Frustrating spins 1 and 5/2 on a fan of 5 triangles

Sites 1…6 have spin s = 1; site 7 has spin s = 5/2. H = Σ J Sᵢ·Sⱼ over 11 bonds:
J = 2 on 1–2, 2–3, 4–5, 5–6
J = 1 on 2–7, 5–7
J = x on 1–7, 3–4, 3–7, 4–7, 6–7
As x rises from 0, bound the first point x* at which the ground state's total spin changes.

Bounds are rounded outwards (lower ones down, upper ones up), and the intercepts and slopes of the states' lines are rounded up. Percentages come from the printed bounds.

Write H = A + xB. For x ≤ 0, Lieb–Mattis applies to the sublattices {1,3,4,6,7} and {2,5}, of spins 4×1 + 5/2 = 13/2 and 2×1 = 2, so S = 9/2. Let E be the lowest energy with S = 9/2, and F that of the other 8 sectors. Certified diagonalization (<0.1 s) gives, at x = 0:
S | multiplets | energy ≥ | slope ⟨B⟩ ≤
1/2 | 69 | −11.463 | −4.655
3/2 | 120 | −13.010 | −1.098
5/2 | 140 | −14.257 | 2.633
7/2 | 126 | −15.270 | 6.413
9/2 | 90 | −16.172 | 10.439
11/2 | 50 | −10.136 | 10.729
13/2 | 21 | −3.441 | 10.669
15/2 | 6 | 4.499 | 11.001
The one sector left out has energy ≥ 12.999.

Split B into solvable pieces, with S(…) summing spins:
  0.5 S(3,4,7)² ≥ 0.5×(1/2)×(3/2) = 0.375
  S₇·S(1,6) ≥ −2×(5/2 + 1) = −7
Subtract the squares' s(s+1) terms, 1×2 + 0.5×8.75 = 6.375. So B ≥ 0.375 − 7 − 6.375 = −13. By Weyl, F ≥ −15.27 − 13x while E's state at x = 0 gives E ≤ −16.171 + 10.439x, so x* ≥ 0.901/23.439 ≥ 0.0384.

E and F are concave, so they lie above their chords and below their states' lines ⟨A⟩ + x⟨B⟩. The spin holds while one of E's lines is under F's chords, and has changed once one of F's lines is under E's chords. A coarse scan first finds the spin changed at x = 0.5, so start there.
x = 0.5: E ≥ −11.068 with line −15.998 + 9.861x, and F ≥ −14.417 (S = 1/2) with line −10.753 − 7.326x.
  −16.171 + 10.439x minus F's chord is −0.901 at 0 and 3.4655 at 0.5, so x* ≥ 0.5×0.901/4.3665 ≥ 0.10.
  S = 7/2's line from x = 0, −15.269 + 6.413x, minus E's chord is 0.903 at 0 and −0.9945 at 0.5, so x* ≤ 0.5×0.903/1.8975 ≤ 0.24.
x = 0.2: E ≥ −14.098 with line −16.154 + 10.285x, and F ≥ −14.038 (S = 7/2) with line −15.219 + 5.912x.
  [0, 0.2] is safe: at worst, at 0.2, −14.097 < −14.038.
  −16.154 + 10.285x minus F's chord is −0.059 at 0.2 and 3.4055 at 0.5, so x* ≥ 0.2 + 0.3×0.059/3.4645 ≥ 0.2051.
  −15.219 + 5.912x minus E's chord is 0.0614 at 0.2 and −1.195 at 0.5, so x* ≤ 0.2 + 0.3×0.0614/1.2564 ≤ 0.2147.
x = 0.22: E ≥ −13.8925 with line −16.1507 + 10.2649x, and F ≥ −13.9195 (S = 7/2) with line −15.2091 + 5.8626x.
  −16.1507 + 10.2649x minus F's chord is −0.05972 at 0.2 and 0.027078 at 0.22, so x* ≥ 0.2 + 0.02×0.05972/0.086798 ≥ 0.2137.
  −15.2091 + 5.8626x minus E's chord is 0.06142 at 0.2 and −0.026828 at 0.22, so x* ≤ 0.2 + 0.02×0.06142/0.088248 ≤ 0.2140.

So 0.2137 ≤ x* ≤ 0.2140. The width is 0.14% of the lower end, and Weyl's bound reached 18% of that end. To first order in x, S = 7/2 would cross at (−15.27 + 16.172)/(10.439 − 6.413) ≈ 0.224. Classical spins start to cant near 0.210. Further diagonalization finds a ground state with S = 7/2 at x = 0.215; S = 1/2 at x = 0.5, 1, 1.5, 2, 3, 5 and 10.